Raising a lower bound a few operators at a time: 4 electrons in 4 orbitals of the molecule N=[Si]=N

The molecule H₂N₂Si (SMILES N=[Si]=N, with its heavy atoms numbered from the left). Bond lengths in Å: N1–Si, Si–N3 1.61. We keep 4 electrons in 4 delocalized RHF/cc-pVDZ orbitals, named by their main parts, and freeze the other 26. Filled in the mean field: 1 = π(N1–Si) − π(Si–N3), 2 = π(N1–Si) + π(Si–N3). Empty: 3 = π*(N1–Si–N3), 4 = π*′(N1–Si–N3).

Let a_p and b_p remove an up and a down electron from orbital p, and E_pq = a_p†a_q + b_p†b_q. Then H = Σ h_pq E_pq + ½ Σ (pq|rs) (E_pq E_rs − δ_qr E_ps) is defined by these rounded integrals, with h_pq = h_qp and (pq|rs) = (qp|rs) = (rs|pq). Any others are set to zero. That can drop small repulsion integrals, apart from their mean field, which we add to h. With that and the rounding, this H is only a model of the active space. Energies are in millihartree.
h11 = −1330, h22 = −1315, h33 = −1016, h44 = −1017, h13 = −46, h24 = −35
(11|11) = 354, (11|22) = 360, (11|33) = 334, (11|44) = 317, (22|22) = 371, (22|33) = 329, (22|44) = 317, (33|33) = 356, (33|44) = 325, (44|44) = 359
(12|12) = 169, (13|13) = 58, (14|14) = 28, (23|23) = 60, (24|24) = 27, (34|34) = 18
(11|13) = 34, (11|24) = 27, (22|13) = 50, (22|24) = 33, (33|13) = −3, (33|24) = 5, (44|13) = −2, (44|24) = −5
(12|14) = 53, (12|23) = 88, (12|34) = 24, (13|24) = 30, (14|23) = 35, (14|34) = 2, (23|34) = 8

E₀ is the lowest energy of this finite-basis H for N↑ = 2 up and N↓ = 2 down electrons. Write u_p = a_p†a_p and d_p = b_p†b_p for the occupations. ⟨H⟩ is linear in the moments, the expectation values of normal-ordered products, which make up the reduced density matrices (RDMs). As H is real, we can take the state to be real, so that a product and its adjoint have the same moment. We also average every state over exchanging up and down, so that ⟨d1⟩ = ⟨u1⟩ and so on. Minimizing ⟨H⟩ over all values of the moments that meet a chosen set of necessary conditions is a semidefinite program, and gives a lower bound (the variational 2-RDM method, or bootstrap).

The N-representability conditions that we impose are:
- Sum rules: ⟨(N↑ − 2)X⟩ = ⟨(N↓ − 2)X⟩ = 0, where X is 1, a_p†a_q or b_p†b_q.
- Box bounds: a product of occupations has a moment between 0 and 1, and any other moment is within ±0.5.
- ⟨A†A⟩ ≥ 0 for each single operator A that is a product of one or two creators or annihilators.
- The square O†O has ⟨O†O⟩ ≥ 0 for every real combination O of the operators in a chosen basis, so that their moment matrix ⟨A†B⟩ is positive semidefinite. It has a block for each way of changing N↑ and N↓, up to exchanging them: a†a (with b†b and 1), a†b, aa, ba, a†a†, a†b†, a and a†. Complete blocks give the P (pair), Q (hole pair) and G (particle–hole) conditions.

This H is small enough to diagonalize, so we do that first. To make a trial state, we take the main kets of the exact lowest state, and optimize and round their amplitudes. This trial state, which we don't normalize, gives an upper bound. In its kets, pq creates the singlet pair a_p†b_q† + a_q†b_p†, and pp creates a_p†b_p†.
ψ = 100|11 22⟩ − 8|11 33⟩ − 7|22 33⟩ + 4|12 34⟩ − 3|11 44⟩ − 3|13 22⟩ − 3|22 44⟩ − 2|11 24⟩ − |14 23⟩ + |24 33⟩
Its energy is U ≈ −3478.601, and its correlation energy, counted from its first ket, is 15.6. The orbitals hold 1.98, 1.98, 0.03 and 0.01 electrons. By the gap we mean U minus the lower bound, and by a gain or loss a rise or fall of the lower bound. We also solve with complete blocks beforehand, and use that bound and E₀ to judge our progress and decide when to stop.

We start with an empty basis. The bound is then −5599.

At each step we look for single operators or small groups that would rule out the current minimizer, and shortlist them, mainly by cheap estimates that use ψ. We try each candidate by solving again, and keep the one that raises the bound most per operator. Those that we show or work through are picked afterwards: the winner, and a sample that favours large gains and violations. Choices are made before rounding, and ties or very near ties are broken arbitrarily. Gains, losses and computed bounds follow from the rounded gaps, so a very small gain or loss shows as zero. Moments, matrix entries, weights and other diagnostics are each rounded from unrounded values, so they can disagree in the last digits, or show as zero when small. Numbers are computed in floating point unless they are called proved. Proved bounds are rounded outwards, and the windows between them come from the printed numbers, as do percentages. By the minimizer we mean the optimal moments, taken near their analytic centre if they aren't unique.

In tables, O combines the new operators, and perhaps some already in the basis, so that its square has a negative average at the minimizer.

Steps 1 to 11, showing only what we keep:
step | gap | add | O | ⟨O†O⟩ | in ψ | gain
1 | 2120 | a1†b2†, a2†b1†, a2†b3† | a1†b2† + a2†b1† + a2†b3† | −3.0 | 0.02 | 445
2 | 1675 | a4†b1† | a1†b2† + a4†b1† | −1.0 | 0.01 | 198
3 | 1477 | a3†b4† | a1†b2† + a2†b1† + 0.7 a3†b4† | −0.91 | 0.37 | 136
4 | 1341 | a3†b2† | a2†b3† + a3†b2† | −1.0 | 0.01 | 108
5 | 1233 | a1†b1†, a1†b3†, a2†b2†, a3†b1† | a1†b1† + 0.9 a1†b3† + 0.9 a3†b1† + 0.7 a2†b2† | −6.4 | 0.01 | 479
6 | 754 | a2†b4† | a2†b2† + a2†b4† | −2.0 | 0.01 | 293
7 | 461 | a3†b3† | a1†b3† + a3†b1† − 0.9 a3†b3† | −1.6 | 0.70 | 118
8 | 343 | a4†b4† | a2†b4† − 0.6 a4†b4† | −0.84 | 0.34 | 79
9 | 264.3 | a4a1, a3a2, a4a3 | a4a1 − a3a2 + a4a3 | −3.0 | 0.02 | 123.0
10 | 141.3 | a1†b4† | a1†b4† + 0.6 a3†b4† | −0.73 | 0.40 | 30.2
11 | 111.1 | a4†b2† | a2†b4† + a4†b2† | −1.0 | 0.02 | 27.3

The dual solution is a certificate: it writes ⟨H⟩ as the bound plus nonnegative terms, such as weighted squares. A term's slack is its value in ψ, so the slacks add up to the gap and show where the bound, or ψ, falls short. In a tight certificate, an operator's square can therefore have a large weight only if the operator nearly annihilates ψ. A certificate's split into squares isn't unique, so squares that we quote in different places can come from different splits.

Step 12. The gap is 83.8. We try 22 candidates.
Slack in each block or other part of the certificate, leaving out any that rounds to zero: box bounds 62, single operators 2, aa 1, a†b† 19.
Terms with most slack, taking at most one from each block: 44(0.5 − ⟨a1†a3†a4a2⟩) has 22; 36(0.5 + ⟨a3†b4†b3a4⟩) has 18.
The off-diagonal moments that lower the minimizer's energy most, relative to ψ, are ⟨a1†a3†a4a2⟩ = 0.5 (−0.01 in ψ; coefficient −44 in ⟨H⟩, counting every term with this moment), ⟨a3†b3†b4a4⟩ = −0.5 (0.00 in ψ; coefficient 36 in ⟨H⟩) and ⟨a3†b4†b3a4⟩ = −0.5 (0.00 in ψ; coefficient 36 in ⟨H⟩).
As a check, we then solve for each operator not yet in block aa, with these gains: a2a1 → 7.6; a3a1 → 0.0; a4a2 → 0.0.
And for each not yet in block a†b†: a4†b3† → 12.5.
The best of these is also the best of our candidates. We keep a4†b3†, which puts a pair into π*(N1–Si–N3) and π*′(N1–Si–N3).

Step 13. The gap is 71.3. We try 22 candidates, and show 7.
The minimizer has ⟨a1†a3†a4a2⟩ = 0.5 (−0.01 in ψ; coefficient −44 in ⟨H⟩), ⟨u1u3⟩ = 0 and ⟨u2u4⟩ = 0. For O = a3a1 − a4a2,
⟨O†O⟩ = ⟨u1u3⟩ + ⟨u2u4⟩ − 2⟨a1†a3†a4a2⟩ = 0.00 + 0.00 − 1.00 = −1.00, against 0.02 in ψ.
Adding a3a1 and a4a2 would constrain ⟨a1†a3†a4a2⟩, whose box-bound term has slack 22. They gain 22.0, though neither helps alone.
Other candidates:
add | O | ⟨O†O⟩ | in ψ | gain
a2†a1, a3†a4 | a2†a1 − a3†a4 | −1.0 | 0.03 | 21.8
b1†b4, b2†b3 | b1†b4 + b2†b3 | −1.0 | 0.02 | 21.5
b2†b1, b3†b4 | b2†b1 − b3†b4 | −1.0 | 0.03 | 21.8
a2a1 | a4a3 − 0.4 a2a1 | −0.23 | 0.15 | 7.9
b3a3, b4a4 | b3a3 + b4a4 | −1.0 | 0.02 | 11.2
a1†a3†, a2†a4† | a1†a3† − a2†a4† | −1.0 | 0.02 | 22.0
We keep a3a1 and a4a2. Since a3a1 takes an electron from the nearly empty π*(N1–Si–N3), it nearly annihilates ψ, and its square averages to only 0.0087 there. The new certificate has a3a1 in the square of a3a1 − 0.96 a4a2, with weight 23, and its cross terms with a3a1 supply all of the coefficient −44 of ⟨a1†a3†a4a2⟩ in ⟨H⟩.

Step 14. The gap is 49.3. We try 22 candidates, and show 11.
(a) The minimizer has ⟨a3†b3†b4a4⟩ = −0.5 (0.00 in ψ; coefficient 36 in ⟨H⟩), ⟨u3⟩ = 0.01, ⟨u4⟩ = 0.02 and ⟨u3u4⟩ = 0.01. For O = a3†a4 + b4†b3,
⟨O†O⟩ = [⟨u4⟩ − ⟨u3u4⟩] + [⟨u3⟩ − ⟨u3u4⟩] + 2⟨a3†b3†b4a4⟩ = 0.01 + 0.00 − 1.00 = −0.99, against 0.03 in ψ.
Adding a3†a4 and b4†b3 would constrain ⟨a3†b3†b4a4⟩, whose box-bound term has slack 11.3. They gain 11.3.
(b) The minimizer has ⟨a3†b4†b3a4⟩ = −0.5 (0.00 in ψ; coefficient 36 in ⟨H⟩). For O = a4†a3 + b4†b3,
⟨O†O⟩ = 2[⟨u3⟩ − ⟨u3u4⟩] + 2⟨a3†b4†b3a4⟩ = 0.00 − 1.00 = −1.00, against 0.04 in ψ.
Adding a4†a3 and b4†b3 would constrain ⟨a3†b4†b3a4⟩, whose box-bound term has slack 13.8. They gain 13.7.
(c) For O = b4†b3 + 0.7 a3†a4 + 0.7 a4†a3,
⟨O†O⟩ = 1.49[⟨u3⟩ − ⟨u3u4⟩] + 0.49[⟨u4⟩ − ⟨u3u4⟩] + 1.4⟨a3†b3†b4a4⟩ + 1.4⟨a3†b4†b3a4⟩ = 0.00 + 0.00 − 0.70 − 0.70 = −1.40, against 0.04 in ψ.
Adding a3†a4, a4†a3 and b4†b3 would constrain ⟨a3†b4†b3a4⟩ and ⟨a3†b3†b4a4⟩, whose box-bound terms have slack 13.8 + 11.3 = 25.1. They gain 24.8.
Gains from other candidates: a2†a3 and a4†a1 → 7.8; a2†a4 and a3†a1 → 7.3; a4†a3, b3†b4 and b4†b3 → 24.8; b1†b4 and b3†b2 → 7.8; a3†b3 and a4†b4 → 13.5; a3†b4 and a4†b3 → 11.4; a2a1 → 7.9; b4a3 and b3a4 → 13.3.
We keep a3†a4, a4†a3 and b4†b3. Since a4†a3 takes an electron from the nearly empty π*(N1–Si–N3), it nearly annihilates ψ, and its square averages to only 0.016 there. The new certificate has a4†a3 in the square of b4†b3 + 0.69 a4†a3 + 0.58 a3†a4, with weight 20, and its cross terms with a4†a3 supply 27 of the coefficient 36 of ⟨a3†b4†b3a4⟩ in ⟨H⟩.

Step 15. The gap is 24.47. We try 24 candidates, and show 6.
Terms with most slack: 20(0.5 − ⟨a1†a2†a4a3⟩) has 10; the square of a1†b1† + 0.95 a2†b2† + 0.27 a3†b3† + 0.13 a4†b4† + … with weight 199 has 3.9.
Off the diagonal, the energy is lowered most by ⟨a1†a2†a4a3⟩ = 0.5 (0.01 in ψ; coefficient −20 in ⟨H⟩), ⟨a2†b2†b3a3⟩ = −0.14 (−0.08 in ψ; coefficient 120 in ⟨H⟩) and ⟨a1†b2†b3a4⟩ = −0.10 (−0.05 in ψ; coefficient 140 in ⟨H⟩).
The minimizer has ⟨a1†a2†a4a3⟩ = 0.5 (0.01 in ψ; coefficient −20 in ⟨H⟩), ⟨u1u2⟩ = 0.97 and ⟨u3u4⟩ = 0.02. For O = a4a3 − 0.4 a2a1,
⟨O†O⟩ = ⟨u3u4⟩ + 0.16⟨u1u2⟩ − 0.8⟨a1†a2†a4a3⟩ = 0.02 + 0.16 − 0.40 = −0.22, against 0.15 in ψ.
Adding a2a1 would constrain ⟨a1†a2†a4a3⟩, whose box-bound term has slack 9.8. It gains 7.46.
Other candidates:
add | O | ⟨O†O⟩ | in ψ | gain
b1†b4, b3†b2 | b1†b4 + 0.4 b3†b2 | −0.23 | 0.15 | 7.41
b2†b3, b4†b1 | b2†b3 + 0.4 b4†b1 | −0.23 | 0.16 | 7.59
b2†b4, b3†b1 | b2†b4 − 0.4 b3†b1 | −0.22 | 0.15 | 6.83
a1†b2, a2†b1 | a1†b2 + 0.9 a2†b1 | −0.020 | 0.0015 | 0.95
a1†a2†, a3†a4† | a1†a2† − 0.4 a3†a4† | −0.23 | 0.15 | 7.38
We keep a2a1. The new certificate has a2a1 in the square of a4a3 + 0.48 a4a1 − 0.12 a2a1 + 0.11 a3a2, with weight 82, and its cross terms with a2a1 supply all of the coefficient −20 of ⟨a1†a2†a4a3⟩ in ⟨H⟩.

If a square averages to −v at the minimizer, forcing it up to zero should raise the bound by about kv²/2, where k is its stiffness. A new operator often gains more than that, since it allows other squares too. One extra solve gives the stiffness of every square: 1/k = gᵀ(∇²Φ)⁻¹g, where g is the gradient of that average with respect to the independent moments, and Φ = −μ Σ log det is the interior-point solver's barrier, summed over the blocks and scalar inequalities, at the central path's point with μ = gap/200. These estimates can be a poor guide, so we leave them out at steps where box bounds account for much of the gap, and out of a step's table, or its set of worked examples, if that has an estimate far above the gap.

Step 16. The gap is 17.01. We try 23 candidates, and show 9.
Off the diagonal, the energy is lowered most by ⟨a2†b2†b3a3⟩ = −0.15 (−0.08 in ψ; coefficient 120 in ⟨H⟩), ⟨a1†b2†b3a4⟩ = −0.10 (−0.05 in ψ; coefficient 140 in ⟨H⟩), ⟨d2a2†a4⟩ = −0.07 (−0.02 in ψ; coefficient 132 in ⟨H⟩) and ⟨d2a1†a3⟩ = −0.059 (−0.028 in ψ; coefficient 200 in ⟨H⟩).
The minimizer has ⟨a2†b3†b4a3⟩ = −0.021 (0.001 in ψ; coefficient 32 in ⟨H⟩), ⟨u3u4⟩ = 0.021 (0.000 in ψ), ⟨u3⟩ = 0.023 and ⟨u2u3⟩ = 0.003. For O = a4†a3 + 0.7 b2†b3,
⟨O†O⟩ = [⟨u3⟩ − ⟨u3u4⟩] + 0.49[⟨u3⟩ − ⟨u2u3⟩] + 1.4⟨a2†b3†b4a3⟩ = 0.0020 + 0.0098 − 0.0294 = −0.0176, against 0.022 in ψ.
Adding b2†b3 would give the enlarged matrix the lowest eigenvalue −0.017, whose eigenvector's square has stiffness 450, which suggests a gain of 0.07. It gains 0.08.
Other candidates:
add | lowest eigenvector of the enlarged matrix | eigenvalue −v | eigenvector's square in ψ | k | kv²/2 | gain
a3†a2 | 0.8 a3†a4 + 0.6 b4†b3 + 0.2 a4†a3 + 0.06 a3†a2 | −0.0024 | 0.017 | 6400 | 0.02 | 0.05
a3†a2, a4†a1, b2†b3 | 0.8 b2†b3 + 0.5 a4†a3 + 0.4 a3†a4 + 0.1 a3†a2 + … | −0.042 | 0.011 | 420 | 0.37 | 2.73
a3†a2, b2†b3 | 0.7 b2†b3 + 0.5 a3†a4 + 0.4 a4†a3 + 0.1 a3†a2 + … | −0.032 | 0.012 | 420 | 0.22 | 1.18
b1†b4 | 0.8 a3†a4 − 0.4 b1†b4 + 0.3 b4†b3 + 0.2 a4†a3 | −0.0040 | 0.0090 | 550 | <0.01 | 0.02
b2†b1 | 0.7 b4†b3 + 0.5 b2†b1 + 0.4 a3†a4 + 0.3 a4†a3 | −0.0017 | 0.011 | 13000 | 0.02 | 0.10
a1†b2, a2†b1 | 0.7 a1†b2 + 0.7 a2†b1 | −0.012 | 0.0008 | 9800 | 0.71 | 0.84
b3a1, b2a2, b3a3 | 0.8 b3a3 − 0.6 b3a1 + 0.1 b2a2 | −0.032 | 0.0068 | 860 | 0.44 | 0.64
b2a2, b1a3, b3a3 | 0.8 b3a3 − 0.6 b1a3 + 0.1 b2a2 | −0.032 | 0.0068 | 860 | 0.44 | 0.64
We keep a3†a2, a4†a1 and b2†b3. The new certificate has a4†a1 in the square of b2†b3 − 0.56 b4†b3 + 0.15 a3†a4 + 0.07 a4†a1 + …, with weight 199, and its cross terms with a4†a1 supply 29 of the coefficient 140 of ⟨a1†b2†b3a4⟩ in ⟨H⟩.

Step 17. The gap is 14.28. We try 23 candidates, and show 9.
Terms with most slack: the square of a1†b1† + 0.76 a2†b2† + 0.22 a3†b3† + 0.16 a4†b4† + … with weight 182 has 3.2; the square of a3a2 − 0.67 a4a1 + 0.65 a4a3 − 0.15 a2a1 with weight 72 has 1.8.
(a) The minimizer has ⟨a1†a2†a4a3⟩ = 0.12 (0.01 in ψ; coefficient −20 in ⟨H⟩). For A = b2†b3, B = a3†a2, C = a4†a1 and D = b4†b1,
⟨A†A⟩ = ⟨u3⟩ − ⟨u2u3⟩ = 0.019
⟨A†B⟩ = ⟨a2†b2†b3a3⟩ = −0.103, ⟨B†B⟩ = ⟨u2⟩ − ⟨u2u3⟩ = 0.98
⟨A†C⟩ = ⟨a1†b2†b3a4⟩ = −0.079, ⟨B†C⟩ = −⟨a1†a3†a4a2⟩ = 0.00, ⟨C†C⟩ = ⟨u1⟩ − ⟨u1u4⟩ = 0.98
⟨A†D⟩ = −⟨a1†a2†a4a3⟩ = −0.123, ⟨B†D⟩ = ⟨a1†b3†b2a4⟩ = 0.00, ⟨C†D⟩ = ⟨a1†b4†b1a4⟩ = 0.00, ⟨D†D⟩ = ⟨u1⟩ − ⟨u1u4⟩ = 0.98
So O = A + 0.1B + 0.1C + 0.1D has ⟨O†O⟩ = −0.013, against 0.011 in ψ.
Adding b4†b1 would give eigenvalue −0.015 and stiffness 7900, so we expect 0.89. It gains 1.58.
(b) The minimizer has ⟨a1†b1†b2a2⟩ = 0.019 (0.006 in ψ; coefficient 338 in ⟨H⟩), ⟨u2⟩ = 0.978 (0.988 in ψ), ⟨u1⟩ = 0.982 and ⟨u1d2⟩ = 0.972. For O = a1†b2 + 0.9 a2†b1,
⟨O†O⟩ = [⟨u2⟩ − ⟨u1d2⟩] + 0.81[⟨u1⟩ − ⟨u1d2⟩] − 1.8⟨a1†b1†b2a2⟩ = 0.006 + 0.008 − 0.034 = −0.020, against 0.0015 in ψ.
Adding a1†b2 and a2†b1 would give eigenvalue −0.011 and stiffness 26000, so we expect 1.6. They gain 1.48.
(c) The minimizer has ⟨a1†b3†b4a4⟩ = 0.027 (0.001 in ψ; coefficient 8 in ⟨H⟩), ⟨u3u4⟩ = 0.017 (0.000 in ψ), ⟨u3⟩ = 0.020, ⟨u4⟩ = 0.020 and ⟨u1u4⟩ = 0.004. For O = b4†b3 − 0.8 a1†a4,
⟨O†O⟩ = [⟨u3⟩ − ⟨u3u4⟩] + 0.64[⟨u4⟩ − ⟨u1u4⟩] − 1.6⟨a1†b3†b4a4⟩ = 0.003 + 0.010 − 0.043 = −0.030, against 0.017 in ψ.
Adding a1†a4 would give eigenvalue −0.028 and stiffness 580, so we expect 0.23. It gains 1.67.
Gains from other candidates: a1†a2 → 0.54; a2†a4, a3†a1 and b1†b3 → 0.83; a3†a1, b1†b3 and b4†b2 → 0.79; b1†b2 → 0.09; b1†b4 → 1.20; b1a3, b3a3 and b4a4 → 0.35.
We keep a1†a4. The new certificate has a1†a4 in the square of b2†b3 + 0.42 a1†a4 − 0.18 b4†b3 + 0.06 a3†a4 + …, with weight 223, and its cross terms with a1†a4 supply −11 of the coefficient −16 of ⟨u4a1†a3⟩ in ⟨H⟩.

Step 18. The gap is 12.61. We try 22 candidates, and show 9.
Slack by part: box bounds 0.1, single operators 1.3, a†a 1.5, aa 1.8, a†b† 7.9.
Off the diagonal, the energy is lowered most by ⟨a1†b1†b3a3⟩ = −0.12 (−0.07 in ψ; coefficient 116 in ⟨H⟩), ⟨a1†b2†b4a3⟩ = −0.09 (−0.04 in ψ; coefficient 120 in ⟨H⟩), ⟨d2a1†a3⟩ = −0.052 (−0.028 in ψ; coefficient 200 in ⟨H⟩) and ⟨d1a1†a3⟩ = −0.059 (−0.029 in ψ; coefficient 136 in ⟨H⟩).
The minimizer has ⟨u3u4⟩ = 0.016 (0.000 in ψ). For A = b4†b3, B = a1†a4, C = a2†a3 and D = a4†a1,
⟨A†A⟩ = ⟨u3⟩ − ⟨u3u4⟩ = 0.00229
⟨A†B⟩ = ⟨a1†b3†b4a4⟩ = −0.00517, ⟨B†B⟩ = ⟨u4⟩ − ⟨u1u4⟩ = 0.0162
⟨A†C⟩ = ⟨a2†b3†b4a3⟩ = 0.00286, ⟨B†C⟩ = −⟨a1†a3†a4a2⟩ = 0, ⟨C†C⟩ = ⟨u3⟩ − ⟨u2u3⟩ = 0.0163
⟨A†D⟩ = ⟨a1†b4†b3a4⟩ = 0.0129, ⟨B†D⟩ = 0, ⟨C†D⟩ = −⟨a1†a2†a4a3⟩ = −0.062, ⟨D†D⟩ = ⟨u1⟩ − ⟨u1u4⟩ = 0.98
So O = A + 0.3B − 0.3C − 0.03D has ⟨O†O⟩ = −0.00061, against 0.016 in ψ.
Adding a2†a3 would give eigenvalue −0.0020 and stiffness 11000, so we expect 0.02. It gains 0.31.
Other candidates:
add | eigenvector | −v | in ψ | k | kv²/2 | gain
a2†a4, d3, d4 | 0.7 a2†a4 − 0.6 d4 + 0.5 d3 | −0.043 | 0.0070 | 350 | 0.32 | 0.39
b1†b4 | 0.6 b1†b4 − 0.5 a3†a4 + 0.4 b2†b3 + 0.4 a4†a3 + … | −0.012 | 0.0048 | 930 | 0.07 | 1.04
b2†b1 | 0.7 b2†b1 + 0.6 b2†b3 + 0.4 a1†a4 + 0.2 b4†b3 + … | −0.0072 | 0.0054 | 15000 | 0.39 | 1.07
b3†b4 | 0.7 b3†b4 − 0.6 a1†a4 − 0.2 b2†b3 − 0.2 b4†b3 + … | −0.0087 | 0.0067 | 450 | 0.02 | 0.07
a1†b1, a2†b2 | 0.7 a1†b1 + 0.7 a2†b2 | −0.011 | 0.0009 | 9400 | 0.57 | 0.84
a1†b2, a2†b1 | 0.7 a1†b2 + 0.7 a2†b1 | −0.010 | 0.0008 | 27000 | 1.4 | 1.26
b4a2, b4a4 | 0.7 b4a2 − 0.7 b4a4 | −0.035 | 0.0018 | 610 | 0.37 | 0.43
b2a4, b4a4 | 0.7 b2a4 − 0.7 b4a4 | −0.035 | 0.0018 | 610 | 0.37 | 0.43
We keep b2†b1. The new certificate has b2†b1 in the square of b2†b3 + 0.47 b2†b1 + 0.4 a1†a4 − 0.15 b4†b3 + …, with weight 200, and its cross terms with b2†b1 supply 74 of the coefficient 212 of ⟨a1†b1†b4a2⟩ in ⟨H⟩.

Step 19. The gap is 11.54. We try 22 candidates, and show 6.
add | eigenvector | −v | in ψ | k | kv²/2 | gain
a1†a2 | 0.7 a1†a2 − 0.7 b2†b1 − 0.2 a4†a3 − 0.1 b4†b3 + … | −0.012 | 0.0056 | 14000 | 1.0 | 1.00
a2†a3 | 0.8 b2†b3 + 0.3 a1†a4 + 0.3 b2†b1 + 0.3 a2†a3 + … | −0.0013 | 0.0057 | 26000 | 0.02 | 0.18
b4†b1 | 0.7 b2†b3 + 0.4 a1†a4 + 0.3 b4†b3 + 0.05 b4†b1 + … | −0.0018 | 0.0064 | 26000 | 0.04 | 0.08
a1†b1, a2†b2 | 0.7 a1†b1 + 0.7 a2†b2 | −0.011 | 0.0009 | 14000 | 0.85 | 1.05
a1†b2, a2†b1 | 0.7 a1†b2 + 0.7 a2†b1 | −0.010 | 0.0008 | 29000 | 1.5 | 1.35
b4a2, b4a4 | 0.7 b4a2 − 0.7 b4a4 | −0.026 | 0.0019 | 650 | 0.22 | 0.27
We keep a1†a2.

Step 20. The gap is 10.54. We try 22 candidates, and show 9.
Terms with most slack: the square of a1†b1† + 0.94 a2†b2† + 0.3 a1†b3† + 0.3 a3†b1† + … with weight 157 has 1.8; the square of a1†a2 − 0.95 b2†b1 − 0.61 b4†b3 − 0.4 a3†a4 + … with weight 59 has 1.3; the square of a4a1 + 0.26 a4a3 − 0.26 a3a2 + 0.04 a2a1 with weight 121 has 0.6.
add | eigenvector | −v | in ψ | k | kv²/2 | gain
a2†a1 | 0.7 b2†b1 − 0.5 a1†a2 − 0.5 a2†a1 + 0.2 b2†b3 + … | −0.0040 | 0.0035 | 29000 | 0.23 | 0.69
a2†a3 | 0.8 b2†b3 + 0.3 b2†b1 + 0.3 a1†a4 + 0.2 a2†a3 + … | −0.00072 | 0.0032 | 41000 | 0.01 | 0.15
b1†b2 | 0.7 a1†a2 − 0.5 b2†b1 − 0.5 b1†b2 − 0.1 a1†a4 + … | −0.0044 | 0.0030 | 30000 | 0.29 | 0.84
b3†b4 | 0.6 b3†b4 − 0.5 a1†a4 + 0.4 a3†a4 + 0.4 a4†a3 + … | −0.010 | 0.013 | 960 | 0.05 | 0.15
a1†b1, a2†b2 | 0.7 a1†b1 + 0.7 a2†b2 | −0.011 | 0.0009 | 15000 | 0.91 | 1.10
a1†b3, a3†b3 | 0.8 a3†b3 + 0.7 a1†b3 | −0.018 | 0.0043 | 940 | 0.15 | 0.27
b3a1, b3a3 | 0.8 b3a1 − 0.7 b3a3 | −0.018 | 0.0081 | 880 | 0.14 | 0.27
b4a2, b2a4, b4a4 | 0.7 b4a4 − 0.5 b4a2 − 0.5 b2a4 | −0.028 | 0.0014 | 380 | 0.15 | 0.17
b2a4, b4a4 | 0.7 b2a4 − 0.7 b4a4 | −0.020 | 0.0019 | 690 | 0.14 | 0.16
We keep b1†b2. The new certificate has b1†b2 in the square of a1†a2 − 0.85 b2†b1 − 0.48 b1†b2 − 0.3 a3†a4 + …, with weight 124, and its cross terms with b1†b2 supply 35 of the coefficient 96 of ⟨a1†b4†b3a2⟩ in ⟨H⟩.

Step 21. The gap is 9.70. We try 22 candidates, and show 10.
add | eigenvector | −v | in ψ | k | kv²/2 | gain
a2†a1 | 0.5 a1†a2 − 0.5 b1†b2 + 0.5 a2†a1 − 0.5 b2†b1 + … | −0.0049 | 0.00065 | 47000 | 0.56 | 0.64
a2†a3 | 0.6 b2†b3 + 0.4 a2†a3 + 0.4 b2†b1 + 0.3 b1†b2 + … | −0.0035 | 0.0057 | 18000 | 0.11 | 0.42
a3†a1, b1†b3 | b1†b3 + 0.1 a3†a1 | −0.012 | 0.0054 | 13000 | 0.94 | 0.96
b1†b4 | 0.6 b1†b4 + 0.5 b2†b3 − 0.4 a3†a4 − 0.3 b4†b3 + … | −0.010 | 0.0056 | 1200 | 0.06 | 0.53
b3†b4 | 0.6 b3†b4 − 0.5 a1†a4 + 0.4 a4†a3 + 0.4 a3†a4 + … | −0.010 | 0.014 | 840 | 0.04 | 0.14
a1†b1, a2†b2 | 0.7 a1†b1 + 0.7 a2†b2 | −0.0065 | 0.00090 | 12000 | 0.25 | 0.37
a1†b2, a2†b1 | 0.7 a1†b2 + 0.7 a2†b1 | −0.0063 | 0.00082 | 13000 | 0.26 | 0.42
b3a1, b1a3, b3a3 | 0.7 b3a3 − 0.5 b3a1 − 0.5 b1a3 | −0.027 | 0.0075 | 470 | 0.17 | 0.27
b4a2, b2a4, b4a4 | 0.7 b4a4 − 0.5 b4a2 − 0.5 b2a4 | −0.023 | 0.0014 | 390 | 0.10 | 0.14
b4a2, b4a4 | 0.8 b4a2 − 0.6 b4a4 | −0.016 | 0.0019 | 730 | 0.09 | 0.14
We keep a2†a1. The new certificate has a2†a1 in the square of a1†a2 − 0.95 b2†b1 + 0.78 a2†a1 − 0.26 a3†a4 + …, with weight 59, and its cross terms with a2†a1 supply −24 of the coefficient −44 of ⟨a1†a3†a4a2⟩ in ⟨H⟩.

Step 22. The gap is 9.06. We try 22 candidates, and show 8.
Off the diagonal, the energy is lowered most by ⟨a1†b1†b3a3⟩ = −0.12 (−0.07 in ψ; coefficient 116 in ⟨H⟩), ⟨a1†b2†b3a4⟩ = −0.079 (−0.049 in ψ; coefficient 140 in ⟨H⟩) and ⟨d2a2†a4⟩ = −0.044 (−0.019 in ψ; coefficient 132 in ⟨H⟩).
add | eigenvector | −v | in ψ | k | kv²/2 | gain
a2†a3 | 0.6 b2†b3 + 0.4 a2†a3 + 0.4 b2†b1 + 0.3 b1†b2 + … | −0.0041 | 0.0049 | 22000 | 0.18 | 0.79
u4, b1†b3, b2†b4 | 0.6 b2†b4 − 0.6 u4 − 0.5 b1†b3 | −0.024 | 0.0027 | 880 | 0.25 | 0.32
b4†b1 | 0.9 b2†b3 + 0.3 a1†a2 + 0.3 a1†a4 + 0.06 b4†b1 + … | −0.0032 | 0.0033 | 40000 | 0.20 | 0.35
a1†b2, a2†b1 | 0.7 a1†b2 + 0.7 a2†b1 | −0.0085 | 0.00082 | 11000 | 0.40 | 0.47
a2†b3, a3†b4, a4†b3 | 0.8 a4†b3 − 0.5 a2†b3 − 0.4 a3†b4 | −0.018 | 0.012 | 1400 | 0.23 | 0.31
b3a1, b3a3 | 0.8 b3a1 − 0.6 b3a3 | −0.016 | 0.0081 | 1000 | 0.13 | 0.22
b4a2, b4a4 | 0.8 b4a2 − 0.6 b4a4 | −0.019 | 0.0019 | 860 | 0.16 | 0.25
b2a4, b4a4 | 0.8 b2a4 − 0.6 b4a4 | −0.019 | 0.0019 | 860 | 0.16 | 0.25
We keep a2†a3.

Step 23. The gap is 8.27. We try 22 candidates, and show 8.
Slack by part: single operators 0.2, a†a 1.3, aa 0.6, a†b† 6.2.
(a) The minimizer has ⟨d4a2†a4⟩ = 0.026 (0.001 in ψ; coefficient −20 in ⟨H⟩), ⟨u3⟩ = 0.02, ⟨u4⟩ = 0.016, ⟨u2d4⟩ = 0.003, ⟨u3d3⟩ = 0.01, ⟨u4d4⟩ = 0.013, ⟨a2†b3†b4a3⟩ = 0.000 and ⟨a3†b4†b3a4⟩ = −0.011. For O = a4†b4 + 0.8 a2†b4 − 0.4 a3†b3,
⟨O†O⟩ = [⟨u4⟩ − ⟨u4d4⟩] + 0.64[⟨u4⟩ − ⟨u2d4⟩] + 0.16[⟨u3⟩ − ⟨u3d3⟩] − 1.6⟨d4a2†a4⟩ + 0.8⟨a3†b4†b3a4⟩ + 0.64⟨a2†b3†b4a3⟩ = 0.003 + 0.008 + 0.002 − 0.042 − 0.009 + 0.000 = −0.038, against 0.011 in ψ.
Adding a2†b4, a3†b3 and a4†b4 would give eigenvalue −0.021 and stiffness 770, so we expect 0.17. They gain 0.34.
(b) The minimizer has ⟨a1†b1†b2a2⟩ = 0.013 (0.006 in ψ; coefficient 338 in ⟨H⟩), ⟨u1⟩ = 0.984 (0.989 in ψ), ⟨u2⟩ = 0.984 (0.988 in ψ) and ⟨u1d2⟩ = 0.981. For O = a1†b2 + a2†b1,
⟨O†O⟩ = [⟨u2⟩ − ⟨u1d2⟩] + [⟨u1⟩ − ⟨u1d2⟩] − 2⟨a1†b1†b2a2⟩ = 0.003 + 0.003 − 0.026 = −0.020, against 0.0017 in ψ.
Adding a1†b2 and a2†b1 would give eigenvalue −0.010 and stiffness 9300, so we expect 0.47. They gain 0.65.
(c) For O = b4a2 − 0.8 b4a4,
⟨O†O⟩ = ⟨u2d4⟩ + 0.64⟨u4d4⟩ − 1.6⟨d4a2†a4⟩ = 0.003 + 0.008 − 0.042 = −0.031, against 0.0032 in ψ.
Adding b4a2 and b4a4 would give eigenvalue −0.018 and stiffness 630, so we expect 0.10. They gain 0.19.
Gains from other candidates: a3†a1 and b1†b3 → 0.63; b1†b4 → 0.29; b3†b2 → 0.25; b4†b1 → 0.24; b2a4 and b4a4 → 0.19.
We keep a1†b2 and a2†b1.

Step 24. The gap is 7.62. We try 34 candidates, and show 6.
Terms with most slack: the square of a1†b1† + 0.96 a2†b2† − 0.32 a2†b4† − 0.32 a4†b2† + … with weight 124 has 1.3; the square of b1†b2 + 0.93 b2†b3 + 0.85 b2†b1 − 0.77 a2†a1 + … with weight 56 has 0.9.
Gains from some candidates: b1†b4 → 0.22; b4†b1 → 0.20; a2†b4 and a4†b4 → 0.26; a3†b2 → 0.16; b4a2 and b4a4 → 0.28; b2a4 and b4a4 → 0.28.
A larger group can help where its members can't. So when progress is slow, we may also add many of a block's operators at once, and repeatedly drop those that the certificate needs least. Of the groups along the way that are small enough for one step (never over 14) and keep over 15% of the gain that the pruning starts with, we take the one that gains most per operator. Blocks that are hardly violated or lack fewer than four operators are left out. A dash means that the operators added gain too little to be worth pruning, or that pruning left no such group.
block | lowest eigenvalue if complete | missing operators | gain from all | group left by pruning | its gain | per operator
a†a | −0.058 | 21 | 3.49 | u2, a3†a1, u3, b1†b3, d2, b2†b4, b3†b2, b4†b1 | 2.34 | 0.29
a†b | −0.038 | 14 | 2.96 | a1†b1, a1†b3, a2†b2, a2†b4, a4†b4 | 1.58 | 0.32
ba | −0.047 | 16 | 1.78 | b1a1, b2a1, b1a2, b2a2, b2a3, b3a3, b4a3, b2a4, b3a4, b4a4 | 1.66 | 0.17
We keep a1†b1, a1†b3, a2†b2, a2†b4 and a4†b4.

With 41 operators added, the bound is −3484.64 and the gap is 6.04. We stop here to keep the program small.

To judge what completing one block would gain, we can add up kv²/2 over the negative eigenvectors that it would have at the last minimizer:
block | lowest eigenvalue | Σ kv²/2 | gain
a†a | −0.032 | 0.92 | 2.14
a†b | −0.0078 | 0.32 | 1.38
ba | −0.014 | 0.27 | 0.94
a†a† | 0 | 0 | 0.00
Completing every block, which gives all of P, Q and G, would leave a gap of 3.30. Adding the T1 and T2 conditions as well, ⟨O†O + OO†⟩ ≥ 0 for every cubic O, would leave 0.278.

To see which of the first 18 choices still matter, we take each out of the final basis in turn:
operators | gain when added | loss if removed now
a1†b2†, a2†b1†, a2†b3† | 445 | 206.1
a4†b1† | 198 | 0.03
a3†b4† | 136 | 5.28
a3†b2† | 108 | 0.00
a1†b1†, a1†b3†, a2†b2†, a3†b1† | 479 | 178.1
a2†b4† | 293 | 0.18
a3†b3† | 118 | 57.1
a4†b4† | 79 | 52.2
a4a1, a3a2, a4a3 | 123.0 | 0.46
a1†b4† | 30.2 | 0.03
a4†b2† | 27.3 | 0.18
a4†b3† | 12.5 | 5.28
a3a1, a4a2 | 22.0 | 0.00
a3†a4, a4†a3, b4†b3 | 24.8 | 28.3
a2a1 | 7.46 | 0.06
a3†a2, a4†a1, b2†b3 | 2.73 | 4.69
a1†a4 | 1.67 | 0.77
b2†b1 | 1.07 | 0.72

For a proof in whole numbers, we take the conditions that we chose, and leave out operators or split blocks wherever that loses little. We then search for whole numbers near their sum-of-squares certificate for 10⟨H⟩, by lattice reduction and simulated annealing, having found nothing good enough for 4⟨H⟩. Each Gram matrix Z below is given by its lower triangle. It is positive semidefinite, since in Gaussian elimination every pivot is positive, and so Σ Z_AB ⟨A†B⟩ ≥ 0.

b2†b3: 1082
b2†b1: 760 540
b1†b2: 625 439 421
a2†a3: 600 425 371 347
b4†b3: −147 −120 14 −47 257
a1†a4: 388 271 248 223 −11 155
a4†a3: 98 63 131 85 148 71 145
a3†a4: 88 55 121 79 130 64 111 132
a3†a2: 122 86 73 69 −13 45 15 14 14
a4†a1: 95 67 59 55 −6 36 16 13 11 9
Pivots: 1082, 6.2, 60, 2.3, 22, 5.5, 12, 15, 0.02, 0.04

a1†b1: 1760
a2†b2: 1140 1011
a4†b4: −65 133 251
a1†b3: −515 −350 −15 156
a2†b4: −273 −76 138 63 109
Pivots: 1760, 273, 136, 0.27, 0.04

a1†b2: 1190
a2†b1: 1124 1062
Pivots: 1190, 0.34

a3a2: 1278
a4a3: −412 135
Pivots: 1278, 2.2

a1†b1†: 3346
a2†b2†: 2814 2937
a3†b1†: 108 706 747
a1†b3†: 115 597 580 677
a4†b2†: 372 261 58 244 450
a2†b4†: 358 271 68 236 403 373
a3†b3†: 580 478 2 −4 43 42 102
a4†b4†: 280 270 36 15 −9 −5 50 29
Pivots: 3346, 570, 80, 217, 31, 11, 0.01, 0.06

a1†b2†: 3012
a2†b1†: 2830 2702
a3†b2†: 1058 912 1311
a1†b4†: 312 280 600 370
a4†b1†: 192 176 359 215 170
a4†b3†: 333 315 109 31 18 37
a3†b4†: 285 272 48 0 0 32 30
Pivots: 3012, 43, 783, 57, 44, 0.01, 0.03

Single squares, with |O|² = O†O: 837|a3†b4|²
Sum rules: (N↑ − 2)(−9279 + 2414 u1 + 2367 u2 − 1040 a2†a4 + 3106 u3 + 3433 u4 + 1954 d1 − 116 b1†b3 + 1784 d2 + 104 b2†b4 + 3458 d3 + 3812 d4)
Subtract the averages of all these from 10⟨H⟩. For example, these coefficients of 10⟨H⟩ split as follows:
⟨a1†a3⟩: −1840 = 1552 (a†a) − 1030 (a†b) − 2594 (a†b†) + 232 (sum rules)
⟨a2†a4⟩: −1400 = 28 (a†a) − 152 (a†b) − 2108 (a†b†) + 832 (sum rules)
⟨d1a1†a3⟩: 1360 = 1030 (a†b) + 446 (a†b†) − 116 (sum rules)
⟨u2a1†a3⟩: −1520 = −1520 (a†a)
⟨d2a1†a3⟩: 2000 = 2116 (a†b†) − 116 (sum rules)
⟨a1†b1†b3a3⟩: 1160 = 1160 (a†b†)
⟨a1†b2†b4a3⟩: 1200 = 1200 (a†b†)
⟨a1†b2†b3a4⟩: 1400 = 190 (a†a) + 1210 (a†b†)
⟨a2†b2†b3a3⟩: 1200 = 244 (a†a) + 956 (a†b†)
The remainder is −34851 + 97⟨u1u4⟩ + 34⟨u1d4⟩ + 72⟨u2u3⟩ + 27⟨u2d3⟩ + 30⟨u2d4⟩, which by the box bounds is at least −34851.
So E₀ ≥ −34851/10. The computed bound was −3484.64, so this shorter proof gives up 0.46.

With the trial state, we have proved −3485.10 ≤ E₀ ≤ −3478.60, a window of 6.50, or 42% of ψ's correlation energy. Our earlier diagonalization gave E₀ ≈ −3478.88, so the lower bound is off by 6.22 and the upper by 0.28.